Onsager's bound for 40 ions in a round harmonic trap

40 classical point ions move in three dimensions: 8 of kind A (charge q = 1, stiffness s = 1), 12 of kind B (charge q = 3, stiffness s = 2), 8 of kind C (charge q = 1, stiffness s = 3) and 12 of kind D (charge q = 2, stiffness s = 8). A pair at distance r has the energy qq′/r, and the trap gives each particle qsρ²/2, where ρ is its distance from the centre. Enclose the lowest energy E₀.

Bounds are rounded outwards (lower ones down, upper ones up). Percentage gaps come from the printed bounds.

Onsager's idea is to smear each charge over a ball of radius a. By Newton's theorem that can only lower the repulsions, and it adds the self-energy 3q²/(5a). The result is a charged fluid, whose energy is convex in its density, so it can't lie below the fluid's equilibrium.

The fluid. A layer that encloses the charge y balances at ρ³ = y/s, and adds (3/2)(sy²)^(1/3) per unit charge, whose integral is 0.9(sy⁵)^(1/3). Stiffer kinds lie inside, with empty gaps between them.
kind | y | ρ | energy
D | 0 to 24 | 0 to 1.442 | 359.44
C | 24 to 32 | 2 to 2.201 | 159.46
B | 32 to 68 | 2.52 to 3.24 | 918.86
A | 68 to 76 | 4.082 to 4.236 | 207.66
The total is 1645.42.

Smearing also raises a particle's trap energy by (3/10)qsa². The two costs are least at a³ = q/s, when the ball has the fluid's density, and then total 0.9q²/a. The table uses the unrounded a.
kind | a | cost each | cost in all
A | 1 | 0.9 | 7.20
B | 1.1447 | 7.076 | 84.91
C | 0.6934 | 1.29802 | 10.38
D | 0.63 | 5.71464 | 68.58
Subtracting 171.07 gives E₀ ≥ 1474.3.

The best of 300 numerical descents gives 1474.3 ≤ E₀ ≤ 1495.3. Its particles lie at these ρ:
kind | fluid | crystal | 2a | median distance to the nearest particle of any kind
A | 4.08–4.24 | 8 at 4.00–4.03 | 2.00 | 1.79
B | 2.52–3.24 | 12 at 2.77 | 2.29 | 1.93
C | 2.00–2.20 | 8 at 2.22–2.25 | 1.39 | 1.40
D | 0.00–1.44 | 12 at 0.99–1.02 | 1.26 | 1.05

Overlapping balls account for 0.9% of the gap (uncertified, from unrounded values): 2 CD pairs within 1.32, the closest at 1.26 (under 0.1%) and 30 DD pairs within 1.26, the closest at 1.05 (0.9%). The rest is the smeared crystal's energy above the fluid's. Relative to the correlation energy, 150.1, by which the crystal undercuts the 1645.42 of the fluid, the gap is 14%. Other shapes, each at its best size, do no better:
smearing | lower bound | gap
hollow spheres | 1465.8 | 20%
Gaussian clouds | 1468.5 | 18%
balls of one radius, 0.834 | 1459.9 | 24%

By the virial theorem the trap holds a third of E₀, so in any ground state its energy is between 491.4 and 498.5.